Casimir bounds for Cr₁₁ as a ring of 11

All 11 sites are Cr³⁺ (s = 3/2). H = Σ J Sᵢ·Sⱼ over 11 bonds (model values, cm⁻¹):
J = 12 on 1–2, 1–11, 2–3, 3–4, 4–5, 5–6, 6–7, 7–8, 8–9, 9–10, 10–11
Bound E₀, the lowest of its 4,194,304 energies, by splitting H into solvable pieces.

Bounds are rounded outwards (lower ones down, upper ones up). Gaps, the slack and its shares come from the printed numbers.

If H is a sum of pieces, E₀ is at least the sum of their lowest eigenvalues. S(A) sums the spins on the sites A, so S(A)² = Σ s(s+1) + 2Σ Sᵢ·Sⱼ. Two such spins of sizes a and b, coupled to c (written a ⊗ b → c), have S(A)·S(B) = [c(c+1) − a(a+1) − b(b+1)]/2. Images are under the 22 symmetries generated by (2 11)(3 10)(4 9)(5 8)(6 7) and (1 2 3 4 5 6 7 8 9 10 11).

Minimizing each bond, E₀ ≥ −11×12×(3/2)×(3/2 + 1) = −495. That would need S₁·S(2,11) = −2×3.75 = −7.5, below its minimum −6.

A star is a site with some of its neighbours. A linear program shares the couplings among stars:
  6 S₁·S(2,11) ≥ −6×(3/2)×(3 + 1) = −36 [11 images]
Pairs in several pieces get their full J: 2×6 = 12 on 1–2 (and pairs equivalent by symmetry). So E₀ ≥ −11×36 = −396.

Any state's mean energy bounds E₀ from above. A collinear state with 2, 4, 6, 8, 10 down frustrates 1–11 and gives −10×27 + 27 = −243. In a coupled state Sᵢ acts as gᵢS(A) (projection theorem), with g = 1 at first. Joining A to B adds the energy K times the product S(A)·S(B), where K = Σ J gᵢgⱼ over the bonds between them:
  Align S(1,10) to 3: g = 1/2.
  Align S(2,4) to 3: g = 1/2.
  Align S(7,9) to 3: g = 1/2.
  S(2,4) with S₃, 3 ⊗ 3/2 → 3/2: product (3.75 − 12 − 3.75)/2 = −6, K = 2×12×(1/2) = 12, energy −72; g scales by (12 − 6)/3.75 = 8/5 and −3/5.
  S(2,3,4) with S₆, 3/2 ⊗ 3/2 → 3: product (12 − 3.75 − 3.75)/2 = 2.25, K = 0, energy 0; g scales by 1/2 and 1/2.
  S(2,3,4,6) with S₅, 3 ⊗ 3/2 → 3/2: product (3.75 − 12 − 3.75)/2 = −6, K = 12×(2/5) + 12×(1/2) = 10.8, energy −64.8; g scales by (12 − 6)/3.75 = 8/5 and −3/5.
  S(7,9) with S₈, 3 ⊗ 3/2 → 3/2: product (3.75 − 12 − 3.75)/2 = −6, K = 2×12×(1/2) = 12, energy −72; g scales by (12 − 6)/3.75 = 8/5 and −3/5.
  S(1,10) with S₁₁, 3 ⊗ 3/2 → 3/2: product (3.75 − 12 − 3.75)/2 = −6, K = 2×12×(1/2) = 12, energy −72; g scales by (12 − 6)/3.75 = 8/5 and −3/5.
  S(1,10,11) with S(2…6), 3/2 ⊗ 3/2 → 2: product (6 − 3.75 − 3.75)/2 = −0.75, K = 12×(16/25)×(4/5) = 6.144, energy −4.608; g scales by 1/2 and 1/2.
  S(1…6,10,11) with S(7,8,9), 2 ⊗ 3/2 → 1/2: product (0.75 − 6 − 3.75)/2 = −4.5, K = 2×12×(2/5)×(4/5) = 7.68, energy −34.56.
So E₀ ≤ −3×72 − 64.8 − 4.608 − 34.56 = −319.968, with S = 1/2.

method | certified E₀ | relative gap to −365.85
11 bonds | ≥ −495.00 | 35%
+ 11 stars | ≥ −396.00 | 8.2%
+ mixtures of S(A)², S(B)², S(A)·S(B) on pairs, ≤ 6 connected sites, stars or bicliques (<0.1 s) | ≥ −396.00 | 8.2%
SDP, ⟨O†O⟩ ≥ 0 for O linear in the spins (5 moments, <0.1 s) | ≥ −474.95 | 30%
SDP, O quadratic (95 moments, 0.1 s) | ≥ −372.68 | 1.9%
collinear | ≤ −243.00 | 34%
coupled | ≤ −319.96 | 13%
matrix-product state (80 multiplets kept, S = 1/2, 3 s) | ≤ −365.85 | 0

Uncertified ⟨Sᵢ·Sⱼ⟩, averaged over images, in the matrix-product state (coupled state in brackets): −2.77 (−2.42) on 1–2. The last split's slack, −365.85 + 396 = 30.15, divides among its pieces by how far their means in that state (from unrounded correlations) exceed their minima:
piece | mean | minimum | share with images
6 S₁·S(2,11) | −33.26 | −36 | 100%